Boundary terms in a cluster bound for the extended Hubbard model on the square lattice at n = 4/5

Spin-½ electrons move on an infinite two-dimensional lattice. The bond vectors, in the lattice basis, are (1,0), (0,1). Each site has four bonds.

  H = Σ_bonds [−t T_ij + V n_i n_j] + Σ_sites U d_i,

with T_ij = Σ_σ (c†_iσ c_jσ + h.c.), n_i = n_i↑ + n_i↓ and d_i = n_i↑ n_i↓. Here t = 1, V = −0.5 and U = 1. There are n = 4/5 electrons per site, and e is the ground-state energy per site.

Take the cluster 00 01 02 10 11, with sites numbered 1 to 5 in that order. Sites are named by position, so 10 is the site at (1,0). Which equalities between the means of equivalent operators raise its lower bound on e most, starting from equal weights?

Bounds are rounded outwards (lower ones down, upper ones up). Gaps and percentages come from the printed numbers.

Averaging a ground state over the lattice's symmetries keeps its energy and gives equivalent terms equal means. So if a cluster operator h has the same total coefficient, for each type of term, as one cell of H − μ Σ n_i, then e − 0.8μ = ⟨h⟩, which is at least the lowest level λ of h over all sectors of particle number and Sᶻ. Each bound has its own best μ, and a cluster's means refer to a mixture of the lowest states of h with the right density. The cluster has the bonds 12 14 23 25 45. Equal weights give
  h = −0.4(T_12 + T_14 + T_23 + T_25 + T_45) + 0.2(d_1 + d_2 + d_3 + d_4 + d_5) − 0.2(n_1 n_2 + n_1 n_4 + n_2 n_3 + n_2 n_5 + n_4 n_5) − μ[0.2(n_1 + n_2 + n_3 + n_4 + n_5)],
and e ≥ −2.5540 at μ ≈ −1.89. The largest sector has 100 states. Some of the means that should agree are (uncertified)
  d_1 0.064, d_2 0.278, d_3 0.139, d_4 0.161, d_5 0.064;
  T_12 0.729, T_14 1.177, T_23 1.646, T_25 0.729, T_45 1.177;
  n_1 n_2 0.584, n_1 n_4 0.350, n_2 n_3 0.694, n_2 n_5 0.584, n_4 n_5 0.350;
  n_1 0.568, n_2 1.119, n_3 0.865, n_4 0.882, n_5 0.568.

Upper bounds come from trial states. Uncorrelated sites, filled at random so as to minimize just the on-site terms, have energy −0.64. A Hartree–Fock state with no appreciable local spins and about equal densities on all sites gives e ≤ −1.9846. Separate strips holding 7/8 of the bonds, in matrix-product states of bond dimension 50, give e ≤ −1.8160. A gap is the distance from a lower bound to −1.9846, relative to the energy −0.64 + 1.9846 = 1.3446 gained over the uncorrelated sites.

If operators F and G are equivalent in the lattice, a multiple of F − G may be added to h, and the best one forces ⟨F⟩ = ⟨G⟩. We write X_ij = Σ_σ (c†_iσ c_jσ + h.c.) n_i,−σ and Y_ij = Σ_σ (c†_iσ c_jσ + h.c.)(n_i,−σ − n_j,−σ)². For the five types of operator whose means disagree most, among simple ones on up to three orbitals, imposing just the most violated relation gives
  n_2 T_15 − n_2 T_35, with mean 1.564: e ≥ −2.5390;
  T_15 − T_24, with mean 1.311: e ≥ −2.5376;
  n_2 T_14 − n_5 T_12, with mean 1.119: e ≥ −2.5307;
  Y_23 − Y_12, with mean 0.979: e ≥ −2.5174;
  n_3 T_15 − n_1 T_35, with mean 0.956: e ≥ −2.5432.
Each step below makes such trials and keeps the best, reoptimizing all coefficients. An arrow is a translation, and ~ another symmetry.
step | F | G | their sites | ⟨F⟩, ⟨G⟩ before | both after | lower bound | its rise as a share of the starting gap
1 | Y_23 | Y_12 | 01 02 → 00 01 | 1.411, 0.432 | 0.732 | −2.5174 | 6.4%
2 | n_2 | n_3 | 01 → 02 | 1.019, 0.540 | 0.941 | −2.4808 | 6.4%
3 | T_15 | T_35 | 00 11 ~ 02 11 | 0.857, −0.694 | 0.366 | −2.4541 | 4.7%
4 | T_23 | T_25 | 01 02 ~ 01 11 | 1.123, 0.788 | 1.012 | −2.4384 | 2.8%
5 | d_1 T_23 | d_3 T_12 | 00 01 02 ~ 02 00 01 | 0.232, 0.065 | 0.139 | −2.4326 | 1.0%
6 | T_23 | T_45 | 01 02 → 10 11 | 1.057, 0.871 | 1.018 | −2.4285 | 0.7%
7 | X_45 | X_14 | 10 11 ~ 00 10 | 0.438, 0.317 | 0.390 | −2.4253 | 0.6%
8 | n_5 T_23 | n_5 T_12 | 11 01 02 ~ 11 00 01 | 0.763, 0.639 | 0.697 | −2.4206 | 0.8%
9 | n_2 T_35 | n_4 T_15 | 01 02 11 ~ 10 00 11 | 0.079, −0.057 | 0.009 | −2.4179 | 0.5%

At step 2 the largest mismatch, 0.747 between n_2 T_45 and n_1 T_25, would have gained 0.0143, against 0.0366 for the one kept. Steps 1, 3, 5, 7, 8 and 9 bring in operators that h did not contain. Rounded to three decimals, the final certificate, at μ = −1.675, adds to h
  0.031(Y_23 − Y_12) + 0.164(n_2 − n_3) + 0.072(T_15 − T_35) + 0.065(T_23 − T_25) + 0.069(d_1 T_23 − d_3 T_12) + 0.064(T_23 − T_45) + 0.051(X_45 − X_14) + 0.086(n_5 T_23 − n_5 T_12) + 0.041(n_2 T_35 − n_4 T_15).
With 0, 1, 2, … electrons the lowest levels are about 0.00, −0.50, −1.079, −1.078, −1.077, −1.078, −1.078, −1.071, −1.040, −0.31, 0.35. The proved minimum gives e ≥ −1.0789 − 1.675 × 0.8 = −2.4189. A separate certificate, not shown, has less rounded coefficients, and its own minimum over all particle numbers gives −2.4179.

Optimizing the weights of H's terms imposes 16 relations and gives −2.4319. Whole families, with S_i the spin at i, P_ij = c†_i↑ c†_i↓ c_j↓ c_j↑ + h.c., S_ij = ½ c†_i σ c_j + h.c. (σ being the Pauli matrices) and R_kij = c†_k↑ c†_k↓ (c_i↓ c_j↑ + c_j↓ c_i↑) + h.c., add to that:
family | more relations | lower bound | share of that gap closed
+ n_k T_ij | 18 | −2.4084 | 5.3%
+ n_k S_i·S_j | 18 | −2.4171 | 3.3%
+ S_k·S_ij | 18 | −2.4174 | 3.2%
+ d_k T_ij | 18 | −2.4209 | 2.5%
+ Y_ij | 6 | −2.4217 | 2.3%
+ X_ij | 16 | −2.4230 | 2.0%
+ T_ij | 2 | −2.4233 | 1.9%
+ R_kij | 18 | −2.4235 | 1.9%
+ d_k S_i·S_j | 18 | −2.4235 | 1.9%
+ S_i·S_j | 6 | −2.4242 | 1.7%
+ n_i d_j | 16 | −2.4264 | 1.2%
+ n_k n_i n_j | 5 | −2.4274 | 1.0%
+ n_i n_j | 2 | −2.4295 | 0.5%
+ d_i d_j | 6 | −2.4303 | 0.4%
+ P_ij | 6 | −2.4311 | 0.2%
+ the families on up to two orbitals together | 60 | −2.4098 | 4.9%
The first eight families' largest mismatches at the optimized weights are n_2 T_15 0.005 against n_2 T_35 −0.206; n_1 S_2·S_5 −0.066 against n_5 S_2·S_3 −0.146; S_3·S_24 0.270 against S_4·S_35 0.182; d_5 T_23 0.165 against d_5 T_14 0.100; Y_15 0.201 against Y_35 0.023; X_51 0.169 against X_35 0.016; T_15 0.430 against T_35 0.066; R_125 0.102 against R_325 0.008.

The gap 0.4252 of the bound −2.4098 splits among the terms of H by the difference of their uncertified means:
term | coefficient per site | mean in the bound | in the best trial state | part of the gap
d_i | 1 | 0.1426 | 0.1600 | 0.017
T_ij | −2 | 0.9765 | 0.7915 | 0.370
n_i n_j | −1 | 0.5994 | 0.5617 | 0.038

Result: −2.4084 ≤ e ≤ −1.9846, a gap of 32%. The lower bound comes from adding the family n_k T_ij, by a separate certificate that is not shown.